Sums of squares for a spin-½ chain with YXY, XZ and ZZ terms

Each site n ∈ ℤ has a spin ½, with Pauli matrices Xₙ, Yₙ, Zₙ, and

H = Σₙ [YₙXₙ₊₁Yₙ₊₂ − 2 XₙZₙ₊₁ − ZₙZₙ₊₁].

Bound the ground-state energy per site, e, by writing H as a constant plus squares.

Bounds are rounded outwards (lower ones down, upper ones up). Gaps come from the printed numbers.

Term by term, e ≥ −4. Anticommuting terms do better: (Y₁X₂Y₃ − 2X₃Z₄ − Z₃Z₄)² = 6, so e ≥ −√6 ≥ −2.450.

A square A†A has a nonnegative mean, and a Pauli string's lies in [−1, 1]. Write ≃ for equality once summed over translates.
A = 5 − 3X₁Z₂ − 2Z₁Z₂ − X₂Z₃ + 2Y₂X₃Y₄ has A†A = 43 − 30X₁Z₂ − 20Z₁Z₂ − 10X₂Z₃ + 20Y₂X₃Y₄ + 4Z₂Y₃Y₄ ≃ 43 − 40X₁Z₂ − 20Z₁Z₂ + 20Y₁X₂Y₃ + 4Z₁Y₂Y₃.
The summand of H is then ≃ 0.05 A†A − 2.15 − 0.2 Z₁Y₂Y₃, so e ≥ −2.15 − 0.2 = −2.35.

A better choice:
B = 11 − 5iY₃ − 3iY₁X₂ − 4X₂Z₃ − 9X₃Z₄ + 6Y₁X₂Y₃ + Y₂X₃Y₄ has B†B = 289 + 40X₂X₃ − 88X₂Z₃ − 198X₃Z₄ − 90Z₃Z₄ + 162Y₁X₂Y₃ + 22Y₂X₃Y₄ + 10Y₂Z₃Y₄ + 8Z₂Y₃Y₄ − 6Y₁Z₂X₃Y₄ + 12Y₁Z₂Z₃Y₄ ≃ 289 + 40X₁X₂ − 286X₁Z₂ − 90Z₁Z₂ + 184Y₁X₂Y₃ + 10Y₁Z₂Y₃ + 8Z₁Y₂Y₃ − 6Y₁Z₂X₃Y₄ + 12Y₁Z₂Z₃Y₄.
C = 9 + 2iY₃ − 5X₁Z₂ − 7Z₁Z₂ − 3iX₂Y₃ − 2X₂Z₃ − Y₁X₂Y₃ + 4Y₂X₃Y₄ has C†C = 189 − 12X₂ + 12X₃ − 90X₁Z₂ − 126Z₁Z₂ − 8X₂X₃ − 36X₂Z₃ − 16X₁Y₂Y₃ − 18Y₁X₂Y₃ − 52Z₁Y₂Y₃ + 72Y₂X₃Y₄ − 16Y₂Z₃Y₄ + 16Z₂Y₃Y₄ − 8Y₁Z₂Z₃Y₄ ≃ 189 − 8X₁X₂ − 126X₁Z₂ − 126Z₁Z₂ − 16X₁Y₂Y₃ + 54Y₁X₂Y₃ − 16Y₁Z₂Y₃ − 36Z₁Y₂Y₃ − 8Y₁Z₂Z₃Y₄.
D = 11 − 7X₁Z₂ + iY₁X₂ − 6Z₁Z₂ − 2X₂X₃ − 3X₂Z₃ − Y₁X₂Y₃ + 4Y₂X₃Y₄ has D†D = 237 − 154X₁Z₂ − 132Z₁Z₂ − 44X₂X₃ − 66X₂Z₃ + 12X₁Y₂Y₃ − 22Y₁X₂Y₃ − 14Z₁Y₂Y₃ + 88Y₂X₃Y₄ + 24Z₂Y₃Y₄ + 8Y₁Z₂X₃Y₄ − 8Y₁Z₂Z₃Y₄ ≃ 237 − 44X₁X₂ − 220X₁Z₂ − 132Z₁Z₂ + 12X₁Y₂Y₃ + 66Y₁X₂Y₃ + 10Z₁Y₂Y₃ + 8Y₁Z₂X₃Y₄ − 8Y₁Z₂Z₃Y₄.
The summand of H is then ≃ 0.00373 B†B + 0.00207 C†C + 0.00305 D†D − 2.19205 + 0.00156 X₁X₂ − 0.0014 X₁Z₂ − 0.00088 Z₁Z₂ − 0.00348 X₁Y₂Y₃ + 0.0006 Y₁X₂Y₃ − 0.00418 Y₁Z₂Y₃ + 0.01418 Z₁Y₂Y₃ − 0.00202 Y₁Z₂X₃Y₄ − 0.0038 Y₁Z₂Z₃Y₄, so e ≥ −2.22415, after subtracting the sizes of the leftover strings.

Matrix-product states of bond dimension χ give e ≤ −1.760 (χ = 2), −1.838 (χ = 4), −1.864 (χ = 8), −1.867 (χ = 16) and −1.868 (χ = 32). From its unrounded means, the best has ⟨B†B⟩ = 41.9, ⟨C†C⟩ = 31 and ⟨D†D⟩ = 32.8. With their weights these contribute 0.156 + 0.064 + 0.100 = 0.320 to its excess of about 0.356 over −2.22415, and the leftover strings the rest. The best product state found has −1.618, which puts the correlation energy at about 0.250. Gaps to −1.868 below are fractions of that.

A semidefinite program finds the best squares built from all strings, of limited length, in a window of sites, with leftover terms of H bounded by their size:

most factors | most sites spanned | window | strings | e ≥ | gap | time
1 | 1 | 4 | 13 | −3.237 | 548% | 0.02 s
1 | 1 | 12 | 37 | −3.237 | 548% | 0.03 s
2 | 2 | 4 | 40 | −2.077 | 84% | 0.03 s
2 | 2 | 10 | 112 | −2.058 | 76% | 0.4 s
2 | 3 | 6 | 100 | −2.009 | 56% | 0.3 s
3 | 3 | 4 | 112 | −2.022 | 62% | 0.2 s
3 | 3 | 6 | 208 | −1.951 | 33% | 3 s
2 | 3 | 10 | 184 | −1.994 | 50% | 3 s

So −1.951 ≤ e ≤ −1.868. The lower bound comes from the row (3, 3, 6), by a separate certificate that is not printed. The row (2, 3, 6) falls from −2.009 to −2.031 when the squares may not use Yₙ anywhere, −2.030 without YₙXₙ₊₁, −2.028 without YₙZₙ₊₂, −2.025 without XₙZₙ₊₂, −2.022 without XₙXₙ₊₁, −2.020 without ZₙZₙ₊₁, −2.019 without ZₙYₙ₊₁ and −2.018 without ZₙXₙ₊₁. Other strings, which it uses no more than these, were not tested.

uncertified mean | best row's optimum | trial state
YₙXₙ₊₁Yₙ₊₂ | −0.488 | −0.383
XₙZₙ₊₁ | 0.492 | 0.492
ZₙZₙ₊₁ | 0.479 | 0.500
XₙXₙ₊₁ | 0.103 | 0.104
XₙYₙ₊₁Yₙ₊₂ | −0.279 | −0.204
YₙZₙ₊₁Yₙ₊₂ | 0.170 | 0.131
ZₙYₙ₊₁Yₙ₊₂ | 0.390 | 0.320
YₙZₙ₊₁Xₙ₊₂Yₙ₊₃ | 0.054 | 0.025
YₙZₙ₊₁Zₙ₊₂Yₙ₊₃ | 0.209 | 0.121